Building a superpotential for a flat-bottomed well, one function at a time

In the continuum in three dimensions, H = −∇² + V(r) (ħ = 1, mass ½), with V(r) = −200e^(−r⁴). Bound the lowest level E with ℓ = 3 and with ℓ = 6 by factorizing H. Errors are relative to the binding energy.

Bounds are rounded outwards (lower ones down, upper ones up). Errors come from the printed numbers, unless stated otherwise.

For ℓ = 3 and any φ(r), let A = d/dr − 4/r + φ. On reduced radial functions H = A†A + L, where L = V + φ′ + 8φ/r − φ², so E ≥ inf L (Barta), as A†A ≥ 0. If the solution of Au = 0 has a finite norm and energy, it gives the upper bound ⟨L⟩. Maximizing inf L is a convex problem. Of 27 candidate terms, each step adds the one that does best and can be rounded and proved in interval arithmetic, with near ties going to the shorter formula. A few of the others, picked by rank, are compared with it, using unrounded and uncertified optima. The tables give each step's bounds, L at a few radii, and the time to round and prove the lower bound. Errors are measured from the middle of the node count's interval.

1. Alone, r/(4 + r²) leaves an error of 4.4%. Using r e^(−0.25r²) instead would make it about the same, and using r e^(−0.5r) instead would make it 1.3 times as large. With φ = 50r/(4 + r²), L = 450/(4 + r²) − 2600r²/(4 + r²)² − 200e^(−r⁴) ≥ −121.9, tightest at r ≈ 0.63. Here u = r⁴ (4 + r²)⁻²⁵.
2. Adding r e^(−4r²) removes 42% of the error. That gain would be 53% as large with r e^(−0.5r), under 1% with 1/√r and under 1% with a constant. With φ = 51.5r/(4 + r²) − 3.9r e^(−4r²), L = 463.5/(4 + r²) − 2755.25r²/(4 + r²)² − 35.1e^(−4r²) + 31.2r²e^(−4r²) + 401.7r²e^(−4r²)/(4 + r²) − 15.21r²e^(−8r²) − 200e^(−r⁴) ≥ −119.7, tightest at r ≈ 0.59. Here u = r⁴ (4 + r²)^(−25.75) exp(−0.4875e^(−4r²)).
3. Adding 1/(1 + r) removes 60% of the error. That gain would be 99.6% as large with e^(−r), 93% with r/(0.04 + r²) and 27% with r e^(−0.25r²). With φ = 46r/(4 + r²) − 15r e^(−4r²) + 4.17/(1 + r), L = 33.36/(r(1 + r)) + 414/(4 + r²) − 21.5589/(1 + r)² − 383.64r/((1 + r)(4 + r²)) − 2208r²/(4 + r²)² − 135e^(−4r²) + 120r²e^(−4r²) + 125.1r e^(−4r²)/(1 + r) + 1380r²e^(−4r²)/(4 + r²) − 225r²e^(−8r²) − 200e^(−r⁴) ≥ −117.9, tightest at r ≈ 0.41 and 0.68.

A validated node count gives −116.714 < E < −116.713.
step | lower | error | upper | error | L(0.3) | L(0.46) | L(0.6) | L(0.75) | L(1) | time
1 | −121.9 | 4.4% | −116.09 | 0.53% | −102.4 | −115.4 | −121.7 | −117.4 | −87.6 | 30 ms
2 | −119.7 | 2.6% | −116.14 | 0.49% | −116.9 | −118.2 | −119.7 | −115.3 | −89.7 | 90 ms
3 | −117.9 | 1.0% | −116.60 | 0.097% | −113.1 | −117.6 | −117.4 | −117.3 | −100.3 | 0.1 s

Refitting without one term multiplies the final unrounded error by 3.0 (r/(4 + r²)), 4.5 (r e^(−4r²)) and 2.6 (1/(1 + r)). At step 3 the dual optimum (uncertified), the lowest-energy distribution that these terms can't rule out, puts probabilities 0.291, 0.705 and 0.004 at r ≈ 0.409, 0.689 and 2.27. Its ⟨r⟩ ≈ 0.614 and ⟨V⟩ ≈ −169 compare with the true 0.605 and −169.

For ℓ = 6, L = V + φ′ + 14φ/r − φ².

1. Alone, r e^(−0.25r²) leaves an error of 11%. Using r/(1 + r²) instead would make it 2.1 times as large, and using r e^(−r) instead would make it 2.2 times as large. With φ = 14.5r e^(−0.25r²), L = 217.5e^(−0.25r²) − 7.25r²e^(−0.25r²) − 210.25r²e^(−0.5r²) − 200e^(−r⁴) ≥ −49.7, tightest at r ≈ 0.76.
2. Adding r e^(−4r²) removes 28% of the error. That gain would be 99.8% as large with r/√(0.25 + r²). With φ = 14.47r e^(−0.25r²) − 4r e^(−4r²), L = 217.05e^(−0.25r²) − 7.235r²e^(−0.25r²) − 209.3809r²e^(−0.5r²) − 60e^(−4r²) + 32r²e^(−4r²) + 115.76r²e^(−4.25r²) − 16r²e^(−8r²) − 200e^(−r⁴) ≥ −48.3, tightest at r ≈ 0.73 and 1.8.
3. Adding 1/r removes 60% of the error. That gain would be 91% as large with r e^(−5r). With φ = 12.7r e^(−0.25r²) − 24r e^(−4r²) + 2.21/r, L = 23.8459/r² + 134.366e^(−0.25r²) − 6.35r²e^(−0.25r²) − 161.29r²e^(−0.5r²) − 253.92e^(−4r²) + 192r²e^(−4r²) + 609.6r²e^(−4.25r²) − 576r²e^(−8r²) − 200e^(−r⁴) ≥ −46.1, tightest at r ≈ 0.52 and 0.80.

A validated node count gives −44.66 < E < −44.65.
step | lower | error | upper | error | L(0.4) | L(0.62) | L(0.76) | L(0.91) | L(1) | time
1 | −49.7 | 11% | u ∉ L² | – | −18.1 | −44.2 | −49.6 | −43.9 | −37.4 | 20 ms
2 | −48.3 | 8.2% | u ∉ L² | – | −38.7 | −46.2 | −48.1 | −42.2 | −36.0 | 0.1 s
3 | −46.1 | 3.2% | u ∉ L² | – | −35.5 | −45.0 | −45.9 | −44.4 | −40.5 | 0.1 s

At step 3 the dual optimum (uncertified), the lowest-energy distribution that these terms can't rule out, puts probabilities 0.161, 0.828 and 0.011 at r ≈ 0.507, 0.811 and 1.76. Its ⟨r⟩ ≈ 0.772 and ⟨V⟩ ≈ −138 compare with the true 0.765 and −138.